Onsager's lower bound for Gd⁴⁹⁺

Gd⁴⁹⁺ (phosphorus-like gadolinium) has 15 electrons and a fixed nucleus, with H = Σᵢ(−½∇ᵢ² − 64/rᵢ) + W (continuum, nonrelativistic, atomic units), where W sums 1/rᵢⱼ over 105 pairs. Bound its lowest energy E by replacing W with a one-electron potential.

Bounds are rounded outwards (lower ones down, upper ones up). Gaps and percentages come from the printed numbers.

The Hartree–Fock determinant [Ne] 3s² 3p³ ⁴S° gives E ≤ −8472. Its repulsion, 820, is a spherical Hartree energy of 946 less X = 126 for exchange and self-interaction. Dropping W leaves hydrogenic shells with 2, 8 and 5 electrons, so E ≥ −64²(2/2 + 8/8 + 5/18) ≥ −9330.

Smear each electron into a unit cloud ∝ exp(−|x − xᵢ|²/s²). By Newton's theorem two clouds repel by at most 1/rᵢⱼ, and the 15 clouds minus any screening charge σ have positive Coulomb energy, a square that we drop. If σ is a sum of Gaussians with charges q and radii a,

W ≥ Σᵢu(rᵢ) − D,  u(r) = Σq erf(r/√(a² + s²))/r − 1/(√(2π)s),  D = ΣΣqq′/√(π(a² + a′²)).

The electrons are now independent, so E is at least the sum of the 15 lowest levels of −½∇² − 64/r + u, less D. One Gaussian, with q = 13.3, a = 0.088 and s = 0.039, makes u = 13.3 erf(r/√0.009265)/r − 1/(0.039√(2π)) and D = 13.3²/(0.088√(2π)) ≤ 801.92. Sturm counts bound the levels from below, per electron: 1s² −1906.22, 2s² −405.59, 2p⁶ −396.66, 3s² −171.39, 3p³ −167.12, so E ≥ −7847.72 − 801.92 ≥ −8650.

Mean radii run from 0.024 to 0.24, so let each electron take, at each r, the allowed s that makes u largest. Each row refits the parameters (the first four rows start from the later ones), and its gap is measured from −8472.

Gaussians in σ | total charge | allowed widths | E ≥ | gap | gap/X | seconds
1 | 13.3 | 0.039 | −8650 | 178 | 1.41 | 0.6
3 | 15.1 | 0.037 | −8636 | 164 | 1.30 | 0.4
3 | 14.91 | 0.028, 0.072 | −8603 | 131 | 1.04 | 0.5
3 | 14.9 | 0.021, 0.038, 0.088 | −8592 | 120 | 0.952 | 0.5
1 | 12.7 | all | −8611 | 139 | 1.10 | 0.3
2 | 14.4 | all | −8585 | 113 | 0.897 | 0.4
3 | 15 | all | −8583 | 111 | 0.881 | 1

Of the first row's gap, more Gaussians alone remove 7.9%, free widths alone 22%, and both 38%.

With the single width 0.037, (q, a) = (1.5, 0.04), (7, 0.073), (6.6, 0.19) gives D ≤ 837.68 and, per electron, the lower bounds 1s² −1898.45, 2s² −404.30, 2p⁶ −394.68, 3s² −167.36, 3p³ −163.18, so E ≥ −7797.84 − 837.68 ≥ −8636.

The last row's (q, a) = (1.9, 0.024), (6.7, 0.071), (6.4, 0.2) gives D ≤ 881.71 (the unrounded sum of self-energies near 60.0, 252, 81.7 and cross terms near 192, 68.1, 228). At a few radii, with one term for each Gaussian and the smeared electron's self-energy last, adding the terms as rounded:

r | best s | u(r) | screened charge 64 − ru
0.01 | 0.016 | 71 + 103 + 36 − 25 = 185 | 62.2
0.02 | 0.018 | 62 + 101 + 36 − 22 = 177 | 60.5
0.05 | 0.028 | 35.9 + 86.5 + 35.0 − 14.2 = 143.2 | 56.8
0.1 | 0.046 | 18.9 + 60.7 + 32.6 − 8.7 = 103.5 | 53.7
0.2 | 0.089 | 9.5 + 33.1 + 25.7 − 4.5 = 63.8 | 51.2
0.5 | 0.24 | 3.79 + 13.34 + 12.50 − 1.66 = 27.97 | 50.0

Its lowest levels, beside those of the bare nucleus:

subshell | electrons | −64²/2n² | level ≥ | running sum
1s | 2 | −2048 | −1876.11 | −3752.22
2s | 2 | −512 | −401.58 | −4555.38
2p | 6 | −512 | −390.99 | −6901.32
3s | 2 | −228 | −162.26 | −7225.84
3p | 3 | −228 | −158.19 | −7700.41

So E ≥ −7700.41 − 881.71 ≥ −8583, and the gap of 111 is 1.3% of the upper bound's size and 14% of the repulsion. Deleting each Gaussian in turn, without refitting, costs 50, 248 and 80.

Evaluating each step in the determinant splits the gap (uncertified):

source | first row | last row
smearing | 89.6 | 50.0
square: clouds about their mean | 72.3 | 58.6
square: that mean minus σ | 13.4 | 0.2
the rest: orbital relaxation, mesh and rounding | 2.7 | 2.2

The hole energy, u minus the potential of σ, stands in for exchange. Per electron:

orbital | ⟨r⟩ | s there | exchange | hole energy | ratio
1s | 0.024 | 0.019 | −22.2 | −33.6 | 1.5
2s | 0.099 | 0.046 | −8.20 | −14.4 | 1.8
2p | 0.084 | 0.040 | −8.09 | −16.4 | 2.0
3s | 0.24 | 0.11 | −3.13 | −6.59 | 2.1
3p | 0.22 | 0.098 | −3.39 | −7.08 | 2.1

Summed over the determinant's electrons, hole energies overshoot exchange by 23, 62 and 18 in shells n = 1, 2 and 3. The gap is 71% of the 3p orbital's binding energy, 157.